A moment bootstrap for the ionic Hubbard model on the square bilayer at n = 9/8

Spin-½ electrons move on an infinite two-dimensional lattice with sites A, B, C and D in each cell. Each cell's bonds, with the far end's cell offset in brackets, are of two types:
  α: A–C, B–D, C–A(1,0), D–B(1,0), C–A(0,1), D–B(0,1), C–A(1,1), D–B(1,1), with t = 1
  β (between the layers): A–B, C–D, with t = 1.5
Each site has five bonds.

  H = −Σ_bonds t T_ij + Σ_sites [U d_i + ε n_i],

with T_ij = Σ_σ (c†_iσ c_jσ + h.c.), n_i = n_i↑ + n_i↓ and d_i = n_i↑ n_i↓. Here U = 12; ε = −2 on A and D; ε = 2 on B and C. There are n = 9/8 electrons per site, or 9/2 per cell, and e is the ground-state energy per site. Which families of operators raise the lower bound on e most?

Bounds on e are rounded outwards (lower ones down, upper ones up). Gaps and percentages come from the rounded bounds.

For any operators O_a, the matrix ⟨O_a† O_b⟩ is positive semidefinite. The expectation values (moments) of a ground state averaged over the symmetries of H obey this. So the least energy of all symmetric moments that do, and that have the given density, is a lower bound, which a sum of squares certifies. Sites are named by position, so B10 is site B of cell (1,0). The equations of motion
  [c↑(A11), H] = −[c↑(C00) + c↑(C01) + c↑(C10) + c↑(C11)] − 2 c↑(A11) + 12 n↓(A11) c↑(A11) − 1.5 c↑(B11),
  [c↑(B11), H] = −[c↑(D00) + c↑(D01) + c↑(D10) + c↑(D11)] − 1.5 c↑(A11) + 2 c↑(B11) + 12 n↓(B11) c↑(B11)
suggest which O to try.

Positive density matrices on single bonds, kept throughout, give e ≥ −1.7658. At that optimum the amplitudes g = ⟨c†_i↑ c_j↑⟩ around site A have Σg² = 5 × 0.389² ≈ 0.757, above Pauli's limit ⟨n↑⟩(1 − ⟨n↑⟩) = 0.627 × 0.373 ≈ 0.234. Operators are taken from windows: those of radius 0 to 2, counted in bonds, around the sites A00 B00 hold 2, 10 and 26 sites. Taking as O every c_i and c†_i in the largest window gives −0.6473. That optimum has Σg² = 5 × 0.1936² ≈ 0.187. The site is empty, spin up, spin down or doubly occupied with probabilities 0.009, 0.369, 0.369 and 0.253, for which Cauchy–Schwarz allows 0.369(√0.009 + √0.253)² ≈ 0.132, so no state has these moments. Adding b_iσ = (2n_i,−σ − 1)c_iσ gives 0.1881. With windows of radius 0, 1 and 2 this bound is −1.7658, 0.0637 and 0.1881.

Upper bounds come from trial states. Uncorrelated sites, filled at random so as to minimize just the on-site terms, have energy 1.25. A Hartree–Fock state in a doubled cell (local spins up to 0.46, a net spin of 0.06 per site, densities that differ by up to 0.68 on equivalent sites) gives e ≤ 0.6682. Separate strips holding 4/5 of the bonds, in matrix-product states of bond dimension 120, give e ≤ 0.5888. A gap is the distance from a lower bound to 0.5888, relative to the energy 1.25 − 0.5888 = 0.6612 gained over the uncorrelated sites.

Each round now tries every remaining family and keeps the best. One-site operators fill the window of radius 2, and the others that of radius 1, which has 13 bonds. Here a pair i, j is a bond; l is two bonds from i; ñ_i = n_i − 1; S is the spin. Adjoints and all spin components are included. The 4-site ρ is the density matrix of the sites A00 B00 C00 D00. A ground state also has ⟨[H, O]⟩ = 0, which is tried for number-conserving O of low degree whose equation needs no new moments. Trials above a size limit were skipped. Each entry is the rise of the rounded lower bound, in percent of the distance 0.4007 from 0.1881 to the upper bound, and 0 stands for anything under 0.05.
family | new moments at first | round 1 | round 2 | round 3 | round 4 | round 5
{n_i, n_i², S_i, c†_i c_j} | 251 | 0 | 0 | 0 | 0 | 0.1
{c_i c_i, c_i c_j} | 87 | 0 | 0 | 0 | 0 | 0
ñ_i c_j | 186 | 3.2 | 1.7 | 1.1 | not tried | not tried
S_i c_j | 220 | 13.2 | kept | kept | kept | kept
c†_i c_j c_j | 186 | 1.0 | 0.5 | 0.4 | not tried | not tried
S_i S_j | 39 | 0 | 0 | 0 | 0 | 0
ñ_i ñ_j | 21 | 0 | 0 | 0 | 0 | 0
S_i b_j | 220 | 3.6 | 5.4 | 5.2 | kept | kept
c†_i c_l | 132 | 0 | 0 | 0 | 0 | 0
S_i c_l | 380 | 10.1 | 7.0 | kept | kept | kept
4-site ρ | 482 | 1.7 | 0.8 | 0.2 | not tried | not tried
⟨[H, O]⟩ = 0 | 0 | 5.3 | 0.6 | 0.7 | 0.4 | kept
Most of what ⟨[H, O]⟩ = 0 offered in round 1 is also supplied by S_i c_j.

In the ladder each row adds to those above it. The last columns are some uncertified means at one optimum. Sums and limits use their unrounded values.
added | moments | largest matrix | seconds for this solve alone | lower bound | gap | d_i on A and D | d_i on B and C | T_ij on α | T_ij on β | S_i·S_j on α | Σg² | its Cauchy–Schwarz limit
bonds only | 24 | 4 | <0.1 | −1.7658 | 356% | 0.317 | 0.145 | 1.557 | 1.557 | −0.403 | 0.757 | 0.205
c_i | 47 | 26 | <0.1 | −0.6473 | 187% | 0.253 | 0.034 | 0.775 | 0.775 | −0.535 | 0.187 | 0.132
b_i | 100 | 52 | 0.1 | 0.1881 | 61% | 0.204 | 0.108 | 0.512 | 0.721 | −0.304 | 0.098 | 0.133
S_i c_j | 320 | 78 | 0.5 | 0.2409 | 53% | 0.241 | 0.092 | 0.519 | 0.695 | −0.148 | 0.098 | 0.144
S_i c_l | 814 | 118 | 2 | 0.2690 | 48% | 0.239 | 0.094 | 0.535 | 0.623 | −0.107 | 0.096 | 0.143
S_i b_j | 1312 | 144 | 7 | 0.2899 | 45% | 0.245 | 0.092 | 0.532 | 0.614 | −0.108 | 0.094 | 0.146
⟨[H, O]⟩ = 0 | 1312 | 144 | 6 | 0.2915 | 45% | 0.250 | 0.088 | 0.531 | 0.614 | −0.107 | 0.094 | 0.145
{n_i, n_i², S_i, c†_i c_j} | 1513 | 144 | 7 | 0.2920 | 45% | 0.250 | 0.088 | 0.530 | 0.613 | −0.107 | 0.094 | 0.145
A spin with five neighbours has Σ_j S_i·S_j ≥ −1.75. In the row 'b_i', site A holds a spin with probability 0.778, which allows −1.362, yet the sum is −1.702. The later rows respect this to 0.01 at that site.

From the bound 0.2920 after round 5, leaving out c_i costs 0.4113; b_i costs 0.3162; S_i c_j costs 0.0327; S_i c_l costs 0.0290; S_i b_j costs 0.0201; ⟨[H, O]⟩ = 0 costs 0.0021; {n_i, n_i², S_i, c†_i c_j} costs 0.0005.

The gap 0.2968 of the best bound splits among the terms of H by the difference of their uncertified means:
term | coefficient per site | mean in the bound | in the best trial state | part of the gap
d_i on A and D | 6 | 0.250 | 0.259 | 0.054
n_i on A and D | −1 | 1.234 | 1.245 | −0.011
d_i on B and C | 6 | 0.088 | 0.063 | −0.150
n_i on B and C | 1 | 1.016 | 1.005 | −0.011
T_ij on α bonds | −2 | 0.530 | 0.240 | 0.580
T_ij on β bonds | −0.75 | 0.613 | 0.833 | −0.165

Result: 0.2920 ≤ e ≤ 0.5888, a gap of 45%. The best mean-field energy found, 0.6682, is too high by 0.0794 to 0.3762.